Enclosing the natural occupation numbers of F₂AlH

F₂AlH is planar (yz), with Al–H in that order along the twofold axis z. It has Al–F = 1.66 Å, Al–H = 1.56 Å and ∠FAlH = 121°. Ĥ is the Coulomb Hamiltonian of 16 electrons (16 more are frozen) in 11 orbitals: 3b₂² 6a₁² 4b₂² 7a₁² 2b₁² 1a₂² 5b₂² 8a₁² of Hartree–Fock (RHF) in cc-pVDZ, and the lowest 3 of the 4 virtual combinations closest to the STO-3G space. Its rounded integrals define a finite-basis problem, not the continuum one. Energies are in mEh, with totals counted from E(RHF) = −441.521 Eh. The Fock levels are 3b₂ −1550 (93% on F), 6a₁ −703 (80% on F), 4b₂ −660 (91% on F), 7a₁ −646 (91% on F), 2b₁ −638 (93% on F), 1a₂ −624 (100% on F), 5b₂ −618 (100% on F), 8a₁ −506 (59% on H), 3b₁ 201 (92% on Al), 9a₁ 274 (66% on Al) and 6b₂ 484 (83% on Al). Percentages are uncertified weights of orbitals on sets of like atoms and, below, of vectors in excitations i → a of the RHF determinant (only the largest are listed).

ψ is the lowest of 2351 ¹A₁ states (in C₂v), and n₁ ≥ … ≥ n₁₁ are the eigenvalues of its spin-summed one-electron density matrix. Given sharp floors L under its energy and β under the next level, bound them from the energies E and occupations of trial states φ: Ritz vectors in the Hartree–Fock determinant's Krylov spaces. Bounds are rounded outwards. Widths are taken from the printed bounds; other table entries, intermediate steps and diagnostics use unrounded values.

As an exception, sums of occupations come from their rounded bounds. The margin (±) from Weyl's inequality is rounded up.

The second ¹A₁ level (47% 8a₁ → 9a₁), rounded down, is β = 478. A verified Cholesky factorization of Ĥ − β plus a rank-one term proves that only ψ lies below it (this step needs the whole matrix, and is not timed below). A converged Temple bound gives L ≈ −22.554. By Eckart, the angle between φ and ψ has sin²θ ≤ (E − L)/(β − L). Half of any orbital's occupation is a probability, sin²α, and no measurement separates two states by more than their angle, so α moves by at most θ. By min–max this holds for each n_k.

Krylov 4 lies 0.48594 above L, so θ ≤ arcsin √(0.48594/500.554) ≈ 0.03117. Its n₉ = 0.0137 has α = 0.0829, so ψ's lies between 2 sin²(0.0829 − θ) and 2 sin²(0.0829 + θ), in [0.005, 0.026]. Its n₈ = 1.99163 has α = 1.5061, so ψ's lies between 2 sin²(1.5061 − θ) and 2 sin²(1.5061 + θ), in [1.981, 1.998]. Weyl's inequality with the trace distance gives only n₉ = 0.0137 ± 0.0624, which does not even prove it positive. The last column divides by the uncertified true n₉ = 0.0144.
φ | dimension | ms to find φ | E − L | θ ≤ | true θ (uncertified) | n₈ of φ | of ψ | n₉ of φ | of ψ | width/n₉
RHF | 1 | <0.1 | 22.6 | 0.214 | 0.13 | 2 | [1.909, 2] | 0 | [0, 0.091] | 6.3
Krylov 2 | 2 | 7 | 3.10 | 0.0788 | 0.054 | 1.9930 | [1.962, 2] | 0.0088 | [0, 0.042] | 2.9
Krylov 4 | 4 | 14 | 0.486 | 0.0312 | 0.025 | 1.9916 | [1.981, 1.998] | 0.0137 | [0.005, 0.026] | 1.5
Krylov 6 | 6 | 20 | 0.0874 | 0.0133 | 0.0093 | 1.9917 | [1.9879, 1.9948] | 0.0147 | [0.0105, 0.0196] | 0.63
Krylov 8 | 8 | 27 | 0.0148 | 0.00545 | 0.0040 | 1.9916 | [1.9901, 1.9930] | 0.0146 | [0.0128, 0.0166] | 0.26
Krylov 12 | 12 | 40 | 0.000707 | 0.00119 | 0.00092 | 1.9915 | [1.99123, 1.99185] | 0.0144 | [0.01403, 0.01484] | 0.056

With Krylov 12's θ ≤ 0.00119:
occupation | φ's natural orbital | in φ | α | in ψ
n₁ | 86% 3b₂ | 2.0000 | 1.5661 | [1.999931, 1.999976]
n₂ | 95% 7a₁ | 1.9994 | 1.5536 | [1.99932, 1.99950]
n₃ | 99% 5b₂ | 1.9992 | 1.5512 | [1.99913, 1.99933]
n₄ | 100% 1a₂ | 1.9968 | 1.5308 | [1.99660, 1.99699]
n₅ | 100% 2b₁ | 1.9964 | 1.5284 | [1.99620, 1.99661]
n₆ | 76% 6a₁ | 1.9940 | 1.5159 | [1.99371, 1.99424]
n₇ | 81% 8a₁ | 1.9928 | 1.5108 | [1.99251, 1.99309]
n₈ | 85% 4b₂ | 1.9915 | 1.5057 | [1.99123, 1.99185]
n₉ | 100% 9a₁ | 0.0144 | 0.0851 | [0.01403, 0.01484]
n₁₀ | 100% 6b₂ | 0.0078 | 0.0624 | [0.00748, 0.00808]
n₁₁ | 100% 3b₁ | 0.0077 | 0.0619 | [0.00737, 0.00796]

The weak occupations, from n₉ on, add up to [0.0288, 0.0309], while 16 less the others gives [0.0284, 0.0314]. Provably none lies between 0.02 and 1.98, a common rule for choosing active orbitals. Lowering L by 0.1 would widen n₉ to [0.0100, 0.0197], by 1 to [0.003, 0.034] and by 10 to [0, 0.100].

Varying Al–F, with new orbitals, Krylov 12 gives:
Al–F | E − L | β − L | θ ≤ | n₈ of φ | of ψ | n₉ of φ | of ψ
1.40 Å | 0.000315 | 585 | 0.000735 | 1.9905 (8a₁) | [1.99029, 1.99070] | 0.0121 (9a₁) | [0.01191, 0.01238]
1.66 Å | 0.000707 | 501 | 0.00119 | 1.9915 (4b₂) | [1.99123, 1.99185] | 0.0144 (9a₁) | [0.01403, 0.01484]
1.90 Å | 0.00119 | 386 | 0.00176 | 1.9847 (4b₂) | [1.9840, 1.9853] | 0.0223 (9a₁) | [0.0216, 0.0231]

So n₉ rises at each step from 1.40 Å to 1.90 Å.